Raising a lower bound with batches of operators: 8 electrons in 7 orbitals of the molecule [SiH2]=CNS with its C–N bond stretched to 1.65 Å

The molecule CH₅NSSi (SMILES [SiH2]=CNS), with its C–N bond stretched from 1.41 to 1.65 Å. Bond lengths in Å: Si–C 1.76; Si–H5 1.45. We keep 8 electrons in 7 localized RHF/cc-pVDZ orbitals, and freeze the other 40. Filled in the mean field: 1 = σ(Si–H5), 2 = σ(C–N), 3 = sp(N), 4 = π(Si–C). Empty: 5 = π*(Si–C), 6 = σ*(C–N), 7 = σ*(Si–H5).

Let a_p and b_p remove an up and a down electron from orbital p, and E_pq = a_p†a_q + b_p†b_q. Then H = Σ h_pq E_pq + ½ Σ (pq|rs) (E_pq E_rs − δ_qr E_ps) is defined by these rounded integrals, with h_pq = h_qp and (pq|rs) = (qp|rs) = (rs|pq). Any others are set to zero. That can drop small repulsion integrals, apart from their mean field, which we add to h. With that and the rounding, this H is only a model of the active space. Energies are in millihartree.
h11 = −2260, h22 = −3275, h33 = −2870, h44 = −2266, h55 = −2076, h66 = −2593, h77 = −1664, h12 = 31, h13 = 1, h14 = −3, h16 = 27, h17 = −50, h23 = −160, h24 = 4, h25 = 26, h26 = 132, h27 = −44, h34 = −86, h35 = −70, h36 = 78, h45 = 275, h56 = −6, h57 = 2, h67 = 83
(11|11) = 590, (11|22) = 163, (11|33) = 132, (11|44) = 251, (11|55) = 273, (11|66) = 175, (11|77) = 505, (22|22) = 667, (22|33) = 495, (22|44) = 320, (22|55) = 321, (22|66) = 617, (22|77) = 186, (33|33) = 702, (33|44) = 225, (33|55) = 230, (33|66) = 476, (33|77) = 150, (44|44) = 377, (44|55) = 362, (44|66) = 349, (44|77) = 268, (55|55) = 372, (55|66) = 353, (55|77) = 284, (66|66) = 632, (66|77) = 198, (77|77) = 478
(14|14) = 8, (15|15) = 16, (17|17) = 115, (23|23) = 35, (24|24) = 11, (25|25) = 11, (26|26) = 169, (35|35) = 15, (36|36) = 27, (45|45) = 108, (46|46) = 13, (47|47) = 10, (56|56) = 18, (57|57) = 16
(11|12) = 6, (11|16) = 16, (11|17) = −79, (11|26) = 25, (11|27) = −18, (11|34) = −10, (11|35) = −19, (11|45) = 55, (22|16) = −14, (22|17) = 20, (22|23) = 22, (22|25) = −8, (22|26) = −53, (22|27) = 31, (22|34) = 24, (22|35) = 26, (22|36) = −27, (22|45) = −109, (33|16) = −10, (33|17) = 14, (33|23) = 34, (33|25) = −9, (33|26) = −142, (33|27) = 21, (33|34) = 10, (33|35) = 76, (33|36) = −10, (33|45) = −53, (33|67) = −9, (44|12) = −6, (44|17) = 34, (44|26) = 70, (44|35) = −17, (44|36) = −12, (44|45) = −60, (44|67) = 6, (55|17) = 36, (55|26) = 68, (55|35) = −17, (55|36) = −12, (55|45) = −50, (55|67) = 9, (66|16) = −14, (66|17) = 22, (66|23) = 17, (66|25) = −8, (66|26) = −10, (66|27) = 28, (66|34) = 21, (66|35) = 23, (66|36) = −23, (66|45) = −129, (66|67) = 6, (77|16) = 11, (77|17) = −66, (77|26) = 27, (77|27) = −16, (77|34) = −9, (77|35) = −18, (77|45) = 47
(12|17) = −6, (12|26) = −6, (14|15) = 11, (14|47) = 8, (14|57) = 10, (15|47) = 10, (15|57) = 14, (16|45) = 6, (17|45) = 8, (23|24) = 9, (23|26) = −10, (23|36) = −25, (23|56) = −11, (24|25) = −9, (24|46) = 11, (24|56) = −12, (25|46) = −11, (25|56) = 12, (26|35) = −33, (26|45) = −42, (26|67) = 14, (27|45) = −10, (34|45) = −15, (36|45) = 6, (46|56) = −14, (47|57) = 11

E₀ is the lowest energy of this finite-basis H for 8 electrons with total spin 0. ⟨H⟩ is linear in the moments γ_pq = ⟨E_pq⟩ and Γ(pq|rs) = ⟨E_pq E_rs⟩ − δ_qr γ_ps, the spin-free one- and two-electron reduced density matrices (RDMs). As H is real, we can take the state to be real, with γ_pq = γ_qp and Γ(pq|rs) = Γ(rs|pq) = Γ(qp|sr). Minimizing ⟨H⟩ over all values of the moments that meet a chosen set of necessary conditions is a semidefinite program, and gives a lower bound (the variational 2-RDM method, or bootstrap).

Our operators are the excitations E_pq, the triplet excitations M_pq = √6 b_p†a_q, the singlet pairs S_pq = b_q a_p + b_p a_q, the triplet pairs T_pq = √6 a_q a_p, the hole pairs S† and T†, and c_p = √2 a_p and c†. The square roots only clear fractions. Averaging a state over all directions of its spin leaves γ and Γ unchanged, so we always do so, for trial states too. Then γ and Γ determine the averages of our operators' products.

The N-representability conditions that we impose are:
- Sum rules, two for the number of electrons and one for the total spin: Σ γ_pp = 8, Σ_r Γ(pq|rr) = 7γ_pq and Σ_r Γ(pr|rq) = −2γ_pq.
- Box bounds: 0 ≤ γ_pp ≤ 2, 0 ≤ Γ(pp|qq) ≤ 4, and any other γ is within ±1 and Γ within ±2.
- ⟨A†A⟩ ≥ 0 for each single operator A above.
- The square O†O has ⟨O†O⟩ ≥ 0 for every real combination O of the operators in a chosen basis, so that their moment matrix ⟨A†B⟩ is positive semidefinite. It has a block for each type of operator, and the constant 1 counts as type E. Complete blocks give the P (S, T), Q (S†, T†) and G (E, M) conditions.

This H is small enough to diagonalize, so we do that first. To make a trial state, we take the main kets of the exact lowest state, and optimize and round their amplitudes. This trial state, which we don't normalize, gives an upper bound. In its kets, pq creates the singlet pair a_p†b_q† + a_q†b_p†, and pp creates a_p†b_p†.
ψ = 200|11 22 33 44⟩ − 46|11 22 33 55⟩ − 23|11 33 44 66⟩ − 18|22 33 44 77⟩ + 6|11 33 55 66⟩ − 5|11 22 34 55⟩ + 5|11 26 35 44⟩ − 4|11 22 44 66⟩ − 4|11 24 33 56⟩ + 4|14 22 33 57⟩ + 4|22 33 55 77⟩ − 3|11 22 35 44⟩ − 3|11 22 44 55⟩ + 2|11 22 33 45⟩ − 2|11 23 44 66⟩ + 2|11 26 33 45⟩ + 2|17 22 33 45⟩ − 2|22 33 44 55⟩ + 2|33 44 66 77⟩ − |11 22 33 66⟩ − |11 22 36 45⟩ + |11 26 33 44⟩ + |11 26 34 55⟩ + |11 26 44 55⟩ + |11 27 33 45⟩ − |11 33 44 55⟩ + |11 33 44 67⟩ − |11 35 44 66⟩ − |16 22 33 45⟩ + |22 33 44 67⟩
Its energy is U ≈ −12832.860, and its correlation energy, counted from its first ket, is 63. The orbitals hold 1.98, 1.97, 1.99, 1.89, 0.11, 0.03 and 0.02 electrons, each rounded separately. By the gap we mean U minus the lower bound, and by a gain or loss a rise or fall of the lower bound. We also solve with complete blocks beforehand, and use that bound and E₀ to judge our progress and decide when to stop.

We start with these operators in the basis:
Complete blocks: S, T
The bound is then −14941.

For a large molecule, one solve for each operator is too slow, so here we add batches of up to 9. A candidate is an operator or small group that would give its block a negative eigenvalue at the minimizer, and its square is that of the lowest eigenvector. In each round we shortlist up to 80 candidates, by cheap estimates that use ψ. Choices are made before rounding, and ties or very near ties are broken arbitrarily. Gains, losses and computed bounds follow from the rounded gaps, so a very small gain or loss shows as zero. Moments, matrix entries, weights and other diagnostics are each rounded from unrounded values, so they can disagree in the last digits, or show as zero when small. Numbers are computed in floating point unless they are called proved. Proved bounds are rounded outwards, and the windows between them come from the printed numbers, as do percentages. By the minimizer we mean the optimal moments, taken near their analytic centre if they aren't unique.

If a square averages to −v at the minimizer, forcing it up to zero should raise the bound by about kv²/2, where k is its stiffness. A new operator often gains more than that, since it allows other squares too. One extra solve gives the stiffness of every square: 1/k = gᵀ(∇²Φ)⁻¹g, where g is the gradient of that average with respect to the independent moments, and Φ = −μ Σ log det is the interior-point solver's barrier, summed over the blocks and scalar inequalities, at the central path's point with μ = gap/200.

Candidates can overlap, if they push the minimizer the same way. With C_ij = g_iᵀ(∇²Φ)⁻¹g_j, the overlap of two is C_ij/√(C_ii C_jj), and a batch's joint estimate is the maximum of w·v − wᵀCw/2 over weights w ≥ 0. We fill batches in several ways: by violation per operator, by estimate per operator, by whatever adds most to the joint estimate per operator, and by estimate within each of the two most promising blocks, if that gives a full batch that is new. To offset the factors √6, we divide the violations in blocks M, T and T† by 3 before comparing them. We then solve again for each batch and keep the best. The gains of single candidates and pairs are shown only for comparison, and the pairs are mostly those with the lowest and highest overlaps.

The dual solution is a certificate: it writes ⟨H⟩ as the bound plus nonnegative terms, such as weighted squares. A term's slack is its value in ψ, so the slacks add up to the gap and show where the bound, or ψ, falls short. In a tight certificate, an operator's square can therefore have a large weight only if the operator nearly annihilates ψ. A certificate's split into squares isn't unique, so squares that we quote in different places can come from different splits.

Round 1. The gap is 2108.
Terms with most slack, taking at most one from each block: the square of T23 + 0.97 T36 + 0.25 T56 − 0.12 T37 + … with weight 66 has 391; the square of S24 + 0.66 S46 − 0.32 S34 − 0.27 S25 + … with weight 101 has 211.
The off-diagonal moments that lower the minimizer's energy most, relative to ψ, are Γ(22|45) = 1.94 (0.03 in ψ; coefficient −218 in ⟨H⟩, counting every term with this moment), Γ(45|66) = 1.27 (0.00 in ψ; coefficient −258 in ⟨H⟩) and γ23 = 1.00 (0.00 in ψ; coefficient −320 in ⟨H⟩).
The candidates in any of the batches:
add | lowest eigenvector of the enlarged matrix | eigenvalue −v | eigenvector's square in ψ | k | kv²/2 | gain
E11, E23, E32, E45 | 0.6 E45 − 0.5 E32 − 0.5 E23 + 0.5 E11 | −3.8 | 0.90 | 49 | 354 | 222
S11†, S17† | 0.7 S11† − 0.7 S17† | −1.7 | 0.02 | 110 | 159 | 94
S14†, S15† | 0.7 S15† + 0.7 S14† | −1.1 | 0.01 | 400 | 242 | 99
S23†, S33†, S36† | 0.6 S33† + 0.6 S23† − 0.5 S36† | −2.8 | <0.01 | 77 | 302 | 213
S23†, S36† | 0.7 S23† − 0.7 S36† | −0.92 | 0.001 | 600 | 254 | 139
T14†, T15† | 0.8 T15† + 0.7 T14† | −3.2 | 0.03 | 77 | 394 | 145
T23†, T36† | 0.7 T23† + 0.7 T36† | −3.1 | <0.01 | 160 | 769 | 389
Some pairs of them:
one | other | overlap | gain from both
E11, E23, E32, E45 | T23†, T36† | −0.03 | 588
S14†, S15† | T14†, T15† | 0.59 | 148
S23†, S36† | T14†, T15† | −0.14 | 316
S23†, S36† | T23†, T36† | 0.37 | 480
The batches:
filled by | candidates | sum of estimates | joint estimate | gain
most violated | S23†, S33†, S36†; E11, E23, E32, E45; S11†, S17† | 815 | 675 | 478
highest estimates | T23†, T36†; T14†, T15†; S23†, S36†; S14†, S15† | 1659 | 1474 | 665
best joint estimate | T23†, T36†; T14†, T15†; S23†, S33†, S36†; S11†, S17† | 1624 | 1787 | 829
We keep S11†, S17†, S23†, S33†, S36†, T14†, T15†, T23† and T36†. Since S11† puts an electron into the nearly full σ(Si–H5), it nearly annihilates ψ, and its square averages to only 0.032 there. The new certificate has S11† in the square of S11† − 0.44 S17† + 0.07 S36† + 0.03 S33† + …, with weight 100.

Round 2. The gap is 1279.
Terms with most slack: the square of T14 + 0.95 T15 − 0.91 T13 − 0.82 T23 + … with weight 11 has 171; the square of S33 + 0.7 S35 − 0.52 S26 + 0.49 S36 + … with weight 32 has 157; 26(2 + Γ(22|35)) has 51.
Off the diagonal, the energy is lowered most by Γ(22|45) = 1.85 (0.03 in ψ; coefficient −218 in ⟨H⟩), γ23 = 0.86 (0.00 in ψ; coefficient −320 in ⟨H⟩) and Γ(11|45) = −1.20 (0.03 in ψ; coefficient 110 in ⟨H⟩).
The candidates in any of the batches:
add | eigenvector | −v | in ψ | k | kv²/2 | gain
M23, M24, M25 | 0.6 M24 + 0.6 M25 − 0.6 M23 | −5.2 | 0.06 | 18 | 243 | 169
M24, M25 | 0.7 M25 + 0.7 M24 | −2.7 | 0.05 | 32 | 117 | 101
S12† | 0.7 S12† − 0.6 S33† − 0.3 S17† − 0.2 S23† + … | −1.0 | <0.01 | 25 | 13 | 21
S13† | 0.7 S11† + 0.6 S13† − 0.3 S23† − 0.1 S33† + … | −1.1 | 0.02 | 20 | 12 | 8
S22† | 0.7 S22† + 0.5 S23† + 0.5 S33† − 0.09 S36† + … | −3.4 | 0.03 | 19 | 110 | 83
S24† | 0.7 S24† + 0.6 S33† + 0.4 S23† − 0.1 S36† + … | −1.9 | <0.01 | 52 | 94 | 43
S25† | 0.7 S25† + 0.6 S33† + 0.3 S23† − 0.1 S36† + … | −1.5 | 0.01 | 83 | 93 | 54
S26† | 0.7 S26† + 0.6 S36† − 0.4 S23† − 0.1 S33† + … | −1.0 | <0.01 | 120 | 60 | 111
S27† | 0.7 S33† − 0.7 S27† − 0.2 S11† + 0.2 S17† + … | −1.2 | 0.02 | 34 | 24 | 28
S35† | 0.7 S35† + 0.5 S23† + 0.5 S33† − 0.1 S36† + … | −1.4 | <0.01 | 74 | 73 | 50
T13† | 0.7 T13† − 0.5 T14† + 0.4 T23† − 0.4 T15† + … | −1.8 | 0.01 | 30 | 49 | 50
T24† | 0.7 T24† + 0.6 T23† − 0.2 T14† + 0.2 T36† + … | −3.1 | 0.01 | 15 | 72 | 52
T25† | 0.7 T25† + 0.7 T23† + 0.2 T36† − 0.1 T15† + … | −2.4 | 0.04 | 36 | 104 | 75
T26† | 0.7 T26† + 0.7 T36† + 0.1 T23† − 0.09 T15† + … | −2.7 | 0.01 | 29 | 106 | 125
T27† | 0.7 T27† − 0.7 T23† − 0.2 T36† + 0.1 T15† + … | −2.2 | 0.05 | 10 | 24 | 9
T34† | 0.7 T34† − 0.5 T23† + 0.4 T15† + 0.1 T14† + … | −2.0 | 0.01 | 9.1 | 18 | 8
T35† | 0.7 T35† + 0.6 T23† + 0.2 T36† + 0.2 T14† + … | −1.7 | <0.01 | 12 | 17 | 11
T37† | 0.7 T23† − 0.6 T37† + 0.3 T36† − 0.04 T15† + … | −2.3 | 0.01 | 23 | 61 | 58
T56† | 0.9 T23† + 0.4 T56† − 0.1 T14† − 0.05 T15† | −0.82 | 1.0 | 100 | 34 | 26
Some pairs of them:
one | other | overlap | gain from both
M23, M24, M25 | T24† | 0.36 | 173
S22† | S26† | −0.25 | 227
S24† | S25† | 0.37 | 124
S26† | T26† | 0.09 | 147
The batches:
filled by | candidates | sum of estimates | joint estimate | gain
most violated | S22†; S24†; S25†; S35†; S27†; S13†; S26†; S12†; T24† | 551 | 428 | 500
highest estimates | S22†; T26†; T25†; S25†; S24†; M23, M24, M25; S35† | 823 | 504 | 390
best joint estimate | S22†; S26†; T25†; S24†; T24†; T26†; M24, M25; T37† | 724 | 658 | 489
block T† only | T26†; T25†; T24†; T37†; T13†; T56†; T27†; T34†; T35† | 485 | 436 | 462
We keep S12†, S13†, S22†, S24†, S25†, S26†, S27†, S35† and T24†. Since S22† puts an electron into the nearly full σ(C–N), it nearly annihilates ψ, and its square averages to only 0.053 there. The new certificate has S22† in the square of S22† − 0.32 S26† + 0.16 S23† + 0.09 S27† + …, with weight 86, and its cross terms with S22† supply −56 of the coefficient −320 of γ23 in ⟨H⟩.

Round 3. The gap is 779.
The candidates in any of the batches:
add | eigenvector | −v | in ψ | k | kv²/2 | gain
S16† | 0.6 S16† + 0.4 S22† + 0.4 S11† − 0.3 S26† + … | −0.90 | 0.023 | 20 | 8 | 13
S34† | 0.7 S34† + 0.5 S33† + 0.4 S22† + 0.2 S24† + … | −2.4 | 0.01 | 26 | 75 | 34
S37† | 0.6 S37† − 0.4 S13† + 0.4 S22† + 0.4 S23† + … | −0.80 | 0.007 | 29 | 9 | 13
S44† | 0.7 S44† + 0.6 S22† − 0.3 S25† − 0.2 S35† + … | −2.1 | 0.13 | 7.4 | 16 | 15
S45† | 0.7 S45† + 0.5 S22† + 0.2 S35† + 0.2 S33† + … | −0.74 | 0.020 | 32 | 9 | 12
S46† | 0.7 S46† + 0.5 S36† + 0.3 S24† − 0.2 S33† + … | −0.71 | 0.045 | 130 | 33 | 25
S47† | 0.7 S47† − 0.4 S24† + 0.4 S11† + 0.2 S17† + … | −0.79 | 0.057 | 34 | 11 | 14
S56† | 0.6 S23† − 0.5 S56† + 0.4 S24† + 0.3 S22† + … | −0.44 | 0.38 | 79 | 8 | 11
S66† | 0.8 S22† + 0.5 S66† − 0.3 S26† + 0.2 S23† + … | −0.75 | 0.53 | 150 | 42 | 42
T25† | 0.7 T25† − 0.6 T24† − 0.3 T15† + 0.2 T23† + … | −1.6 | 0.05 | 23 | 29 | 29
T26† | 0.7 T26† + 0.4 T36† − 0.4 T24† − 0.3 T23† + … | −1.8 | 0.01 | 17 | 28 | 26
T34†, T35†, T45† | 0.5 T45† + 0.5 T34† − 0.3 T23† + 0.3 T35† + … | −2.9 | 0.01 | 10 | 42 | 26
T37† | 0.7 T23† − 0.6 T37† + 0.3 T36† + 0.3 T24† + … | −1.6 | 0.01 | 20 | 26 | 36
T45† | 0.7 T45† − 0.4 T23† + 0.4 T15† − 0.4 T24† + … | −1.6 | 0.01 | 7.7 | 10 | 6
T46† | 0.7 T46† + 0.6 T36† + 0.3 T23† − 0.2 T14† + … | −2.1 | 0.13 | 24 | 53 | 35
T47† | 0.7 T47† + 0.6 T24† − 0.4 T14† + 0.1 T15† + … | −2.0 | 0.14 | 12 | 24 | 16
T56† | 0.7 T23† + 0.5 T56† + 0.4 T24† − 0.3 T14† + … | −1.4 | 1.1 | 37 | 36 | 42
Some pairs of them:
one | other | overlap | gain from both
S34† | S45† | 0.43 | 54
S44† | S45† | 0.41 | 37
T25† | T46† | −0.25 | 147
T37† | T56† | 0.01 | 75
The batches:
filled by | candidates | sum of estimates | joint estimate | gain
most violated | S34†; S44†; S16†; S37†; S47†; S66†; S45†; S46†; T46† | 256 | 171 | 187
highest estimates | S34†; T46†; S66†; T56†; S46†; T25†; T26†; T37†; T47† | 346 | 283 | 297
best joint estimate | S34†; T46†; T25†; T37†; S66†; T26†; T56†; T45†; T47† | 323 | 290 | 296
block T† only | T46†; T56†; T25†; T26†; T37†; T47†; T34†, T35†, T45† | 238 | 221 | 291
block S† only | S34†; S66†; S46†; S44†; S47†; S37†; S45†; S16†; S56† | 211 | 159 | 190
We keep S34†, S46†, S66†, T25†, T26†, T37†, T46†, T47† and T56†. To see why S22† and S66† go together, note that S22†|11 33 44 66⟩ = S66†|11 22 33 44⟩. These kets have amplitudes −23 and 200 in ψ, so they cancel in S22† + 0.12 S66†. Its square averages to 0.00092 in ψ, against 0.053 for S22† alone. The new certificate has S66† in the square of S22† + 0.34 S11† + 0.27 S23† + 0.25 S66† + …, with weight 87, and its cross terms with S66† supply 88 of the coefficient 169 of Γ(26|26) in ⟨H⟩.

Round 4. The gap is 482.
Terms with most slack: the square of S15 + 0.86 S14 + 0.15 S47 + 0.13 S57 + … with weight 63 has 94; the square of T56 − 0.9 T46 + 0.44 T23 − 0.43 T15 + … with weight 15 has 40.
Off the diagonal, the energy is lowered most by Γ(45|66) = 1.26 (0.00 in ψ; coefficient −258 in ⟨H⟩), Γ(22|45) = 1.37 (0.03 in ψ; coefficient −218 in ⟨H⟩) and Γ(45|77) = −0.76 (0.00 in ψ; coefficient 94 in ⟨H⟩).
The candidates in any of the batches:
add | eigenvector | −v | in ψ | k | kv²/2 | gain
E45, E54, E66, E77 | 0.6 E66 − 0.5 E45 − 0.5 E77 − 0.4 E54 | −2.3 | 0.22 | 75 | 198 | 102
S14† | 0.7 S14† − 0.3 S24† + 0.3 S22† + 0.3 S23† + … | −1.0 | 0.01 | 10 | 5 | 6
S16† | 0.6 S11† + 0.5 S16† − 0.3 S22† − 0.2 S26† + … | −0.55 | 0.039 | 42 | 6 | 9
S44† | 0.8 S44† + 0.3 S27† − 0.3 S35† − 0.2 S12† + … | −1.2 | 0.17 | 9.0 | 6 | 9
S44†, S45†, S55† | 0.6 S44† + 0.5 S55† + 0.4 S45† − 0.3 S35† + … | −2.0 | 0.41 | 37 | 74 | 90
S45† | 0.8 S45† − 0.3 S34† − 0.2 S22† − 0.2 S35† + … | −0.84 | 0.006 | 49 | 17 | 23
S47† | 0.7 S47† − 0.4 S23† + 0.3 S17† + 0.2 S25† + … | −0.60 | 0.063 | 27 | 5 | 7
S56† | 0.5 S23† − 0.4 S56† − 0.4 S25† + 0.4 S24† + … | −0.15 | 0.25 | 230 | 3 | 6
T12† | 0.6 T12† + 0.5 T24† + 0.4 T14† + 0.3 T47† + … | −1.0 | 0.03 | 3.0 | 2 | 1
T13† | 0.7 T13† − 0.5 T14† − 0.5 T15† + 0.1 T37† + … | −2.4 | 0.03 | 17 | 49 | 36
T16† | 0.6 T16† + 0.4 T24† − 0.4 T26† + 0.3 T46† + … | −1.5 | 0.08 | 3.2 | 4 | 5
T17† | 0.7 T17† + 0.6 T47† + 0.3 T14† + 0.2 T15† + … | −0.82 | 0.11 | 10 | 3 | 3
T27† | 0.7 T27† − 0.4 T23† + 0.3 T24† − 0.3 T47† + … | −1.4 | 0.19 | 3.5 | 3 | 5
T34† | 0.7 T34† + 0.4 T46† − 0.4 T24† + 0.2 T23† + … | −2.1 | 0.22 | 4.3 | 9 | 8
T35† | 0.7 T35† + 0.5 T23† + 0.2 T37† − 0.2 T36† + … | −1.7 | 0.13 | 8.1 | 12 | 16
T45† | 0.7 T45† − 0.3 T25† − 0.3 T47† − 0.3 T24† + … | −1.9 | 0.05 | 4.0 | 7 | 6
T57† | 0.7 T47† + 0.6 T57† + 0.2 T25† + 0.2 T24† + … | −1.8 | 2.4 | 35 | 57 | 35
Some pairs of them:
one | other | overlap | gain from both
E45, E54, E66, E77 | S56† | −0.21 | 125
E45, E54, E66, E77 | T57† | 0.53 | 104
S44† | S45† | 0.33 | 33
The batches:
filled by | candidates | sum of estimates | joint estimate | gain
most violated | S44†; S14†; S45†; T13†; T34†; T45†; T57†; S47†; T35† | 167 | 161 | 167
highest estimates | T57†; E45, E54, E66, E77; T13†; S44†, S45†, S55† | 378 | 278 | 192
best joint estimate | T57†; T13†; E45, E54, E66, E77; S56†; S16†; T34† | 322 | 319 | 193
block T† only | T57†; T13†; T35†; T34†; T45†; T16†; T27†; T17†; T12† | 146 | 142 | 133
We keep E45, E54, E66, E77, S16†, S56†, T13†, T34† and T57†. Note that E45|11 22 33 55⟩ = E54|11 22 33 44⟩. These kets have amplitudes −46 and 200 in ψ, so they cancel in E45 + 0.23 E54. Its square averages to 0.0056 in ψ, against 0.10 for E45 alone. The new certificate has E54 in the square of E45 − 0.84 E66 + 0.77 E77 + 0.41 E54, with weight 47, and its cross terms with E54 supply 29 of the coefficient 94 of Γ(45|77) in ⟨H⟩.

Round 5. The gap is 288.5.
Terms with most slack: the square of S15 + 0.79 S14 + 0.28 S47 + 0.18 S57 + … with weight 55 has 70; the square of T24† − 0.89 T25† + 0.84 T23† − 0.56 T46† + … with weight 24 has 28.
The candidates in any of the batches:
add | eigenvector | −v | in ψ | k | kv²/2 | gain
E11, E22 | 0.5 E45 + 0.5 E11 − 0.5 E22 − 0.3 E66 + … | −1.0 | 0.08 | 180 | 90 | 80.9
E11, E33 | 0.5 E45 − 0.5 E33 + 0.4 E11 + 0.4 E54 + … | −1.3 | 0.12 | 74 | 63 | 93.1
E27 | 0.8 E27 + 0.4 E66 − 0.3 E54 − 0.3 E77 + … | −0.23 | 0.11 | 150 | 4.0 | 4.1
E33 | 0.7 E45 + 0.4 E77 + 0.4 E54 − 0.4 E33 + … | −0.44 | 0.60 | 81 | 7.8 | 14.8
E34 | 0.7 E45 − 0.6 E34 + 0.4 E54 − 0.2 E66 + … | −0.41 | 0.080 | 68 | 5.7 | 6.9
E43 | 0.7 E45 − 0.6 E43 + 0.4 E54 − 0.2 E66 + … | −0.27 | 0.14 | 55 | 2.0 | 5.0
E44 | 0.9 E45 + 0.3 E54 + 0.3 E77 − 0.2 E44 + … | −0.062 | 0.19 | 330 | 0.6 | 1.8
E55 | 0.7 E66 − 0.5 E45 − 0.4 E55 − 0.4 E77 + … | −0.12 | 0.069 | 210 | 1.5 | 5.5
E72 | 0.7 E45 − 0.5 E66 + 0.4 E77 − 0.2 E72 + … | −0.067 | 0.12 | 530 | 1.2 | 3.1
M11, M45 | 0.7 M11 − 0.7 M45 | −0.85 | 0.16 | 37 | 13 | 9.1
M14, M15 | 0.8 M15 − 0.7 M14 | −1.8 | 0.02 | 31 | 50 | 50.8
S14† | 0.7 S14† − 0.4 S24† − 0.3 S25† + 0.3 S11† + … | −1.2 | 0.01 | 5.5 | 4.0 | 4.2
S15† | 0.6 S15† + 0.5 S11† + 0.4 S24† + 0.3 S25† + … | −0.66 | 0.020 | 11 | 2.4 | 3.2
S44† | 0.7 S44† + 0.4 S11† − 0.4 S35† + 0.2 S34† + … | −1.6 | 0.13 | 6.1 | 7.8 | 15.7
S45† | 0.7 S45† + 0.6 S11† − 0.2 S34† − 0.08 S13† + … | −0.69 | 0.015 | 21 | 5.0 | 9.8
S77† | 0.9 S11† + 0.3 S77† − 0.1 S27† − 0.07 S13† + … | −0.36 | 0.19 | 350 | 23 | 22.4
T12† | 0.7 T12† + 0.5 T15† + 0.4 T24† − 0.2 T23† + … | −2.2 | 0.02 | 2.3 | 5.6 | 0.6
T16† | 0.7 T16† + 0.5 T24† + 0.3 T46† + 0.2 T23† + … | −1.7 | 0.17 | 1.5 | 2.2 | 0.8
T35† | 0.7 T35† + 0.6 T23† − 0.3 T34† − 0.2 T24† + … | −1.5 | 0.02 | 11 | 12 | 15.5
T45† | 0.7 T45† + 0.5 T15† − 0.4 T23† + 0.2 T24† + … | −1.5 | 0.03 | 2.1 | 2.4 | 0.9
Some pairs of them:
one | other | overlap | gain from both
E11, E33 | M11, M45 | −0.30 | 98.7
E34 | E43 | 0.86 | 7.0
S14† | S15† | 0.76 | 59.8
S45† | T16† | 0.01 | 11.1
The batches:
filled by | candidates | sum of estimates | joint estimate | gain
most violated | S44†; S14†; T12†; S45†; S15†; E11, E33; T16†; T45† | 92.4 | 88 | 169.3
highest estimates | E11, E22; M14, M15; S77†; T35†; E33; S44†; E34 | 196.3 | 172 | 177.7
best joint estimate | E11, E22; S77†; M11, M45; T35†; E33; S45†; E27 | 154.8 | 190 | 157.2
block E only | E11, E22; E33; E34; E27; E43; E55; E72; E44 | 112.8 | 105 | 160.0
We keep E11, E22, E33, E34, M14, M15, S44†, S77† and T35†. Note that E11|11 22 33 44⟩ = E33|11 22 33 44⟩. So this ket of ψ is annihilated by E11 − E33. Its square averages to 0.040 in ψ, against 4.0 for E11 alone. The new certificate has E33 in the square of E11 + 0.97 E77 − 0.92 E66 − 0.64 E33 + 0.61 E45 + 0.21 E54 + …, with weight 52, and its cross terms with E33 supply −54 of the coefficient −106 of Γ(33|45) in ⟨H⟩.

Round 6. The gap is 110.8.
Slack in each block or other part of the certificate, leaving out any that rounds to zero: single operators 3, E 6, M 1, S 36, S† 23, T 15, T† 27.
Off the diagonal, the energy is lowered most by Γ(26|45) = 0.66 (0.08 in ψ; coefficient −84 in ⟨H⟩), Γ(26|26) = −0.41 (−0.23 in ψ; coefficient 169 in ⟨H⟩) and Γ(26|35) = 0.50 (0.09 in ψ; coefficient −66 in ⟨H⟩).
The candidates in any of the batches:
add | eigenvector | −v | in ψ | k | kv²/2 | gain
1 | 0.5 E45 − 0.3 E34 + 0.2 E54 − 0.7 + … | −0.030 | 0.023 | 3100 | 1.4 | 5.3
E14, E32 | 0.7 E14 + 0.7 E32 − 0.08 E22 − 0.04 E66 + … | −1.8 | 0.03 | 0.86 | 1.4 | 1.5
E16 | 0.7 E16 + 0.5 E45 − 0.3 E34 + 0.3 E54 + … | −0.16 | 0.056 | 71 | 0.9 | 3.2
E23, E41 | 0.7 E23 + 0.7 E41 − 0.1 E22 + 0.08 E11 + … | −1.7 | 0.08 | 0.87 | 1.3 | 0.8
E24, E31 | 0.7 E24 − 0.7 E31 + … | −1.7 | 0.02 | 0.84 | 1.2 | 0.1
E26 | 0.8 E26 − 0.5 E45 − 0.4 E54 + 0.2 E22 + … | −0.27 | 0.14 | 170 | 6.2 | 18.1
E27 | 0.7 E27 − 0.4 E11 + 0.4 E33 − 0.3 E45 + … | −0.23 | 0.027 | 110 | 2.9 | 5.8
E44 | 0.6 E44 − 0.6 E45 + 0.3 E34 − 0.3 E54 + … | −0.24 | 0.10 | 120 | 3.5 | 5.8
E55 | 0.6 E66 − 0.5 E45 − 0.3 E55 − 0.3 E77 + … | −0.026 | 0.033 | 490 | 0.2 | 0.9
E62 | 0.9 E45 − 0.3 E62 + 0.3 E54 − 0.2 E34 + … | −0.19 | 0.16 | 220 | 4.0 | 12.7
E72 | 0.6 E45 + 0.4 E11 − 0.3 E66 − 0.2 E72 + … | −0.045 | 0.063 | 780 | 0.8 | 3.7
S14† | 0.7 S14† + 0.7 S23† − 0.1 S24† + 0.1 S22† + … | −1.2 | <0.01 | 1.3 | 0.9 | 3.5
S15† | 0.7 S15† + 0.6 S24† + 0.3 S13† − 0.2 S23† + … | −0.43 | 0.015 | 21 | 1.9 | 2.3
S37† | 0.6 S37† + 0.5 S23† − 0.5 S13† − 0.1 S17† + … | −0.28 | 0.004 | 130 | 5.1 | 5.2
S45† | 0.7 S45† + 0.5 S11† − 0.4 S44† − 0.3 S22† + … | −0.59 | 0.027 | 61 | 11 | 11.5
S55† | 0.8 S44† + 0.3 S55† + 0.3 S11† + 0.3 S33† + … | −0.45 | 0.073 | 73 | 7.4 | 7.1
T12† | 0.7 T12† − 0.7 T34† + 0.2 T35† + 0.06 T24† + … | −3.6 | 0.01 | 0.22 | 1.4 | 1.2
Some pairs of them:
one | other | overlap | gain from both
E14, E32 | E23, E41 | 1.00 | 2.0
E14, E32 | E24, E31 | 0.99 | 2.5
E16 | S14† | −0.05 | 6.8
E55 | S55† | −0.22 | 9.1
The batches:
filled by | candidates | sum of estimates | joint estimate | gain
most violated | S14†; T12†; E14, E32; E23, E41; E24, E31; S45† | 17.2 | 13 | 17.5
highest estimates | S45†; S55†; E26; S37†; E62; E44; E27; S15†; T12† | 43.4 | 35 | 64.9
best joint estimate | S45†; S37†; E26; S55†; E27; E55; T12†; S15†; 1 | 37.5 | 36 | 56.8
block E only | E26; E62; E44; E27; 1; E16; E72; E14, E32 | 21.1 | 14 | 59.7
We keep E26, E27, E44, E62, S15†, S37†, S45†, S55† and T12†.

Round 7. The gap is 45.9.
Slack by part: single operators 1.4, E 4.9, S 9.8, S† 9.7, T 7.8, T† 12.3.
Terms with most slack: the square of T23† + 0.15 T56† − 0.14 T14† − 0.13 T34† + … with weight 90 has 8; the square of T56 + 0.92 T36 − 0.47 T26 + 0.28 T35 + … with weight 17 has 4.4; the square of E26 − 0.35 E33 + 0.31 E22 + 0.18 E62 + … with weight 178 has 3.4.
The candidates in any of the batches:
add | eigenvector | −v | in ψ | k | kv²/2 | gain
1 | 0.6 E26 − 0.3 E33 − 0.3 E27 + 0.7 + … | −0.014 | 0.012 | 18000 | 1.8 | 5.7
E12 | 0.7 E12 + 0.7 E34 − 0.1 E54 + 0.03 E11 + … | −0.57 | 0.026 | 1.9 | 0.3 | 1.0
E14 | 0.7 E14 − 0.6 E26 + 0.2 E27 + 0.1 E34 + … | −0.25 | 0.014 | 2.0 | 0.1 | 0.3
E16 | 0.7 E16 + 0.5 E45 + 0.3 E54 − 0.3 E34 + … | −0.16 | 0.056 | 82 | 1.0 | 2.5
E21 | 0.7 E21 − 0.7 E45 − 0.2 E54 + 0.1 E27 + … | −0.16 | 0.019 | 29 | 0.4 | 0.8
E32 | 0.7 E32 + 0.4 E11 − 0.4 E66 + 0.3 E77 + … | −0.041 | 0.0072 | 740 | 0.6 | 1.5
E35 | 0.7 E35 − 0.5 E26 − 0.3 E62 − 0.2 E77 + … | −0.10 | 0.064 | 660 | 3.3 | 10.2
E36 | 0.7 E36 + 0.5 E45 + 0.3 E11 + 0.2 E54 + … | −0.11 | 0.028 | 180 | 1.1 | 2.9
E53 | 0.9 E26 − 0.2 E53 + 0.1 E62 + 0.1 E27 + … | −0.091 | 0.065 | 1300 | 5.4 | 11.0
E55 | 0.6 E26 + 0.5 E55 − 0.4 E66 + 0.3 E44 + … | −0.076 | 0.032 | 430 | 1.2 | 5.7
E61 | 0.9 E45 + 0.2 E54 + 0.2 E61 + 0.08 E11 + … | −0.072 | 0.066 | 250 | 0.6 | 1.9
E67 | 0.7 E67 + 0.4 E34 − 0.3 E45 + 0.3 E66 + … | −0.044 | 0.013 | 430 | 0.4 | 1.0
M12, M34 | 0.7 M12 − 0.7 M34 + 0.03 M15 + … | −1.5 | 0.03 | 0.20 | 0.2 | 0.0
M13, M24 | 0.7 M24 − 0.7 M13 + 0.2 M15 + 0.06 M14 | −1.6 | 0.06 | 0.21 | 0.3 | 0.3
M31, M42 | 0.7 M31 − 0.7 M42 + … | −1.5 | 0.15 | 0.20 | 0.2 | 0.0
S14† | 0.7 S14† + 0.6 S23† − 0.2 S25† − 0.1 S33† + … | −1.2 | <0.01 | 0.52 | 0.4 | 2.4
S67† | 0.8 S22† + 0.5 S11† − 0.2 S26† − 0.1 S67† + … | −0.043 | 0.055 | 340 | 0.3 | 1.3
T45† | 0.7 T45† + 0.4 T24† − 0.3 T36† + 0.3 T35† + … | −0.19 | 0.012 | 9.2 | 0.2 | 0.8
Some pairs of them:
one | other | overlap | gain from both
1 | S67† | −0.17 | 7.1
E12 | M13, M24 | 1.00 | 1.1
E14 | M31, M42 | 0.00 | 0.4
M12, M34 | M31, M42 | 1.00 | 0.1
The batches:
filled by | candidates | sum of estimates | joint estimate | gain
most violated | S14†; E12; M13, M24; M12, M34; E14; M31, M42 | 1.5 | 0.4 | 3.6
highest estimates | E53; E35; 1; E55; E36; E16; E61; E32; E67 | 15.4 | 11 | 27.4
best joint estimate | E53; 1; E36; E35; E16; S67†; E67; E21; T45† | 13.9 | 12 | 28.7
We keep the constant, E16, E21, E35, E36, E53, E67, S67† and T45†.

Round 8. The gap is 17.24.
Terms with most slack: the square of S57 + 0.35 S47 − 0.35 S56 + 0.32 S46 + … with weight 46 has 1.7; the square of E27 + 0.84 E22 + 0.82 E66 − 1.62 + … with weight 36 has 1.5.
Off the diagonal, the energy is lowered most by Γ(26|26) = −0.27 (−0.23 in ψ; coefficient 169 in ⟨H⟩), Γ(17|17) = −0.24 (−0.18 in ψ; coefficient 115 in ⟨H⟩) and Γ(15|47) = −0.34 (−0.06 in ψ; coefficient 20 in ⟨H⟩).
The candidates in any of the batches:
add | eigenvector | −v | in ψ | k | kv²/2 | gain
E12 | 0.7 E12 − 0.6 E34 + 0.4 E36 − 0.08 E44 + … | −0.25 | 0.012 | 1.1 | 0.03 | 0.23
E13 | 0.7 E13 + 0.7 E34 − 0.2 E26 − 0.03 E62 + … | −0.46 | 0.011 | 0.23 | 0.02 | 0.05
E17 | 0.6 E17 − 0.5 E45 − 0.3 E21 + 0.2 E44 + … | −0.028 | 0.026 | 160 | 0.06 | 0.37
E25 | 0.7 E25 − 0.5 E21 + 0.4 E35 − 0.2 E36 + … | −0.017 | 0.012 | 380 | 0.05 | 0.19
E31, E43 | 0.7 E31 + 0.7 E43 − 0.3 E21 + 0.05 E45 + … | −0.45 | 0.057 | 0.24 | 0.02 | 0.14
E32 | 0.6 E32 + 0.4 E77 + 0.3 E16 + 0.3 E11 + … | −0.011 | 0.0058 | 1400 | 0.08 | 0.24
E37 | 0.7 E37 − 0.5 E26 + 0.2 E16 + 0.2 E21 + … | −0.035 | 0.0091 | 28 | 0.02 | 0.19
E46 | 0.8 E46 + 0.3 E36 − 0.3 E16 − 0.2 E11 + … | −0.015 | 0.0083 | 160 | 0.02 | 0.07
E52 | 0.9 E36 − 0.2 E16 − 0.1 E27 + 0.06 E52 + … | −0.0067 | 0.0053 | 3000 | 0.07 | 0.23
E61 | 0.9 E45 + 0.3 E35 + 0.2 E54 + 0.07 E61 + … | −0.0088 | 0.010 | 3200 | 0.12 | 0.48
E72 | 0.8 E45 − 0.5 E36 − 0.3 E35 − 0.09 E72 + … | −0.017 | 0.019 | 220 | 0.03 | 0.89
E76 | 0.6 E36 + 0.6 E76 + 0.3 E26 − 0.2 E16 + … | −0.021 | 0.013 | 190 | 0.04 | 0.18
M11 | 0.8 M11 − 0.6 M14 + 0.09 M15 | −0.041 | 0.018 | 0.069 | <0.01 | 0.00
M12, M34 | 0.7 M34 + 0.7 M12 − 0.09 M15 + … | −0.67 | 0.031 | 0.11 | 0.02 | 0.02
M13, M24 | 0.7 M24 + 0.7 M13 + 0.05 M14 + … | −0.60 | 0.068 | 0.11 | 0.02 | 0.02
M13, M34 | 0.7 M34 − 0.7 M13 − 0.05 M15 + … | −1.3 | 0.03 | 0.023 | 0.02 | 0.01
M26 | 0.8 M14 + 0.6 M26 − 0.2 M15 | −0.075 | 0.058 | 1.5 | <0.01 | 0.00
M31, M43 | 0.7 M31 − 0.7 M43 + … | −1.2 | 0.15 | 0.023 | 0.02 | 0.01
M36 | 0.7 M36 − 0.7 M14 + 0.09 M15 | −0.053 | 0.024 | 1.3 | <0.01 | 0.00
S14† | 0.7 S14† + 0.6 S33† − 0.3 S23† + 0.1 S22† + … | −1.0 | <0.01 | 0.062 | 0.03 | 0.58
T16† | 0.7 T16† + 0.5 T23† − 0.4 T24† + 0.2 T34† + … | −0.42 | 0.036 | 0.38 | 0.03 | 0.37
Some pairs of them:
one | other | overlap | gain from both
E12 | E31, E43 | 0.18 | 0.33
E25 | M36 | −0.14 | 0.19
M12, M34 | M13, M24 | 1.00 | 0.03
M13, M34 | M31, M43 | 1.00 | 0.01
The batches:
filled by | candidates | sum of estimates | joint estimate | gain
most violated | S14†; E13; E12; E31, E43; M13, M34; M31, M43 | 0.14 | 0.06 | 0.80
highest estimates | E61; E32; E52; E17; E25; E76; E12; S14†; T16† | 0.51 | 0.41 | 2.44
best joint estimate | E61; E32; E52; E17; S14†; E25; E37; E12; E46 | 0.48 | 0.42 | 2.61
block E only | E61; E32; E52; E17; E25; E76; E12; E72; E13 | 0.50 | 0.42 | 2.79
block M only | M12, M34; M13, M24; M31, M43; M26; M36; M11 | 0.06 | 0.05 | 0.12
We keep E12, E13, E17, E25, E32, E52, E61, E72 and E76.

With 72 operators added, the bound is −12847.31 and the gap is 14.45. We stop here to keep the program small.

To judge what completing one block would gain, we can add up kv²/2 over the negative eigenvectors that it would have at the last minimizer:
block | lowest eigenvalue | Σ kv²/2 | gain
E | −0.12 | 0.14 | 4.58
M | −0.31 | 1.4 | 6.83
S† | −0.21 | 0.06 | 1.58
T† | −0.12 | 0.01 | 0.57
Completing every block, which gives all of P, Q and G, would leave a gap of 4.94. Adding the T1 and T2 conditions as well, ⟨O†O + OO†⟩ ≥ 0 for every cubic O, would leave 0.844.

The sum-of-squares certificate for the conditions that we chose, rounded to rational numbers and verified in exact arithmetic, proves E₀ ≥ −12847.31. These are some of its main squares:
weight | operator | slack
341 | E26 − 0.38 E33 − 0.27 E22 + 1.42 + … | 0.7
182 | S11† − 0.28 S17† + 0.11 S77† + 0.03 S45† + … | 0.5
133 | E45 + 0.62 E11 + 0.55 E77 − 0.37 E66 + … | 0.5
75 | S22† + 0.14 S66† − 0.06 S15† + 0.06 S34† + … | 0.2
48 | S66 + 0.29 S26 + 0.21 S67 − 0.13 S45 + … | 0.4
38 | E22 + 0.97 E66 + 0.71 E27 − 2.19 + … | 0.3
Note that S11†|22 33 44 77⟩ = S77†|11 22 33 44⟩. These kets have amplitudes −18 and 200 in ψ, so they cancel in S11† + 0.09 S77†. Its square averages to 0.00084 in ψ, against 0.032 for S11† alone.

With the trial state, we have proved −12847.31 ≤ E₀ ≤ −12832.86, a window of 14.45, or 23% of ψ's correlation energy. Our earlier diagonalization gave E₀ ≈ −12833.61, so the lower bound is off by 13.70 and the upper by 0.75.